³⁷Ar in the d5/2–s1/2–d3/2 shell model with a quadrupole force, spin 1/2

³⁷Ar is modelled as ten protons and eleven neutrons outside an inert ¹⁶O core, in the finite basis of the orbits 0d5/2, 1s1/2 and 0d3/2 at ε = 0, 0.9 and 5.1 MeV. They interact only through the force −0.2 MeV·(r₁r₂/b²)² P₂(cos θ₁₂) between distinct nucleons, for oscillator orbitals of length b. Bound E, the lowest of the 19 levels with spin I = 1/2.

After allowing for any numerical error, bounds are rounded outwards (lower ones down, upper ones up). Gaps come from the printed numbers, and each set of other percentages is rounded to sum to 100%, counting any unlisted rest.

Diagonal elements of the interaction V, in MeV:
d5/2–d5/2, J = 0…5: −0.56, −0.37, −0.06, 0.23, 0.28, −0.20
d5/2–s1/2, J = 2, 3: 0.08, −0.40 (T = 0) and −0.08, 0.40 (T = 1)
d5/2–d3/2, J = 1…4: −0.43, 0.15, 0.22, −0.20 (T = 0) and −0.35, −0.04, 0.40, −0.08 (T = 1)
s1/2–s1/2, J = 0, 1: 0, 0
s1/2–d3/2, J = 1, 2: −0.40, −0.08 (T = 0) and 0.40, 0.08 (T = 1)
d3/2–d3/2, J = 0…3: −0.49, −0.10, 0.29, −0.10
Between J = 0 pairs in d5/2, s1/2, d3/2, V ≈ [−0.56, −0.69, −0.17; −0.69, 0, −0.57; −0.17, −0.57, −0.49].

Average over all determinants of protons (d5/2)⁶ (s1/2)² (d3/2)², neutrons (d5/2)⁶ (s1/2)² (d3/2)³. Pair counts times means of the unrounded V, isospin 0 then 1, are 21·(−0.080) + 45·0.112 for d5/2–d5/2, 12·(−0.200) + 36·0.200 for d5/2–s1/2, 15·(−0.035) + 45·0.035 for d5/2–d3/2, 5·(−0.200) + 15·0.200 for s1/2–d3/2 and 3.75·(−0.098) + 6.25·0.163 for d3/2–d3/2, with a mean of 0 for the other 6 pairs. With Σε = 29.1, this centroid, taken without regard to spin, is 40.96.

H is the sum over 210 pairs of V + (ε₁ + ε₂)/20, whose lowest eigenvalues, with their (J, T), are at least −1.181 (0, 1), −1.159 (1, 0), −0.863 (3, 0) and −0.782 (2, 1). So E ≥ 210·(−1.181) ≥ −248.01. By Sasaki's bound one pair state holds at most (21 − 1)/2 = 10 pairs, so filling the multiplets gives E ≥ 30·(−1.181) + 30·(−1.159) + 70·(−0.863) + 80·(−0.782) ≥ −193.17.

Minimizing ⟨H⟩ over two-body density matrices that obey necessary conditions gives a lower bound. Coupled to good angular momentum, the matrix has 63 entries, with ⟨I²⟩ = 3/4 and ⟨T²⟩ ≥ 3/4. D, Q and G require ⟨O†O⟩ ≥ 0 for O = aa, a†a† and a†a, and T1 and T2 require ⟨O†O + OO†⟩ ≥ 0 for a†a†a† and a†a†a, in blocks labelled by the rank and isospin of O. Where a row's optimum clearly violates a block not yet imposed, one is named.
conditions | blocks, largest size | E ≥ | gap | violated eigenvalue | time
D | 10, 5 | −158.30 | 15192% | G(1, 0): −40 | 30 ms
DQ | 20, 5 | 39.50 | 93% | G(3, 0): −0.11 | 40 ms
DG | 22, 8 | 38.26 | 188% | Q(1, 0): −0.11 | 70 ms
DQG | 32, 8 | 39.65 | 82% | T2(3/2, 1/2): −0.022 | 70 ms
+T1 | 45, 22 | 39.65 | 82% | T2(3/2, 1/2): −0.022 | 0.2 s
+T2 | 60, 66 | 39.68 | 79% | – | 0.9 s
From above, diagonalization (128 states, 0.2 s) gives 40.72. So 39.68 ≤ E ≤ 40.72 MeV, with the lower bound from the +T2 row, whose own certificate isn't printed. Gaps to that upper bound are shares of 1.31 MeV, the depth of V's lowest eigenvalue.

In the trial state, the DQG certificate's squares make up its gap of 1.07 MeV (G 60%, Q 40%). Of its 12 G blocks, these matter most. Listed, from unrounded values, are the lowest eigenvalue at the DQ optimum, the MeV lost if the block is dropped, its squares' value in the trial state, and the main transitions in its leading square.
block | eigenvalue | loss | value | transitions
(1, 0) | −0.02 | 0.080 | 0.24 | 49% d5/2→d5/2, 20% d3/2→s1/2, 18% d3/2→d5/2
(3, 0) | −0.11 | 0.048 | 0.32 | 86% d3/2→d5/2, 9% d3/2→d3/2, 4% d5/2→d5/2

The orbits' occupations (uncertified), and the number of pairs in the fullest J = 0 isotriplet:
optimum | d5/2 | s1/2 | d3/2 | pairs
DQ | 11.99 | 3.95 | 5.06 | 3.22
DQG | 12.00 | 3.96 | 5.05 | 3.03
+T1 | 12.00 | 3.96 | 5.05 | 3.03
+T2 | 11.99 | 3.96 | 5.05 | 3.02
diagonalization | 11.99 | 3.87 | 5.14 | 3.00

With ⟨H⟩ ≤ 40.72 added, the last rung proves that the lowest state has, on average, 11.72 to 12.00 nucleons in d5/2, 3.46 to 4.00 in s1/2 and 4.99 to 5.58 in d3/2.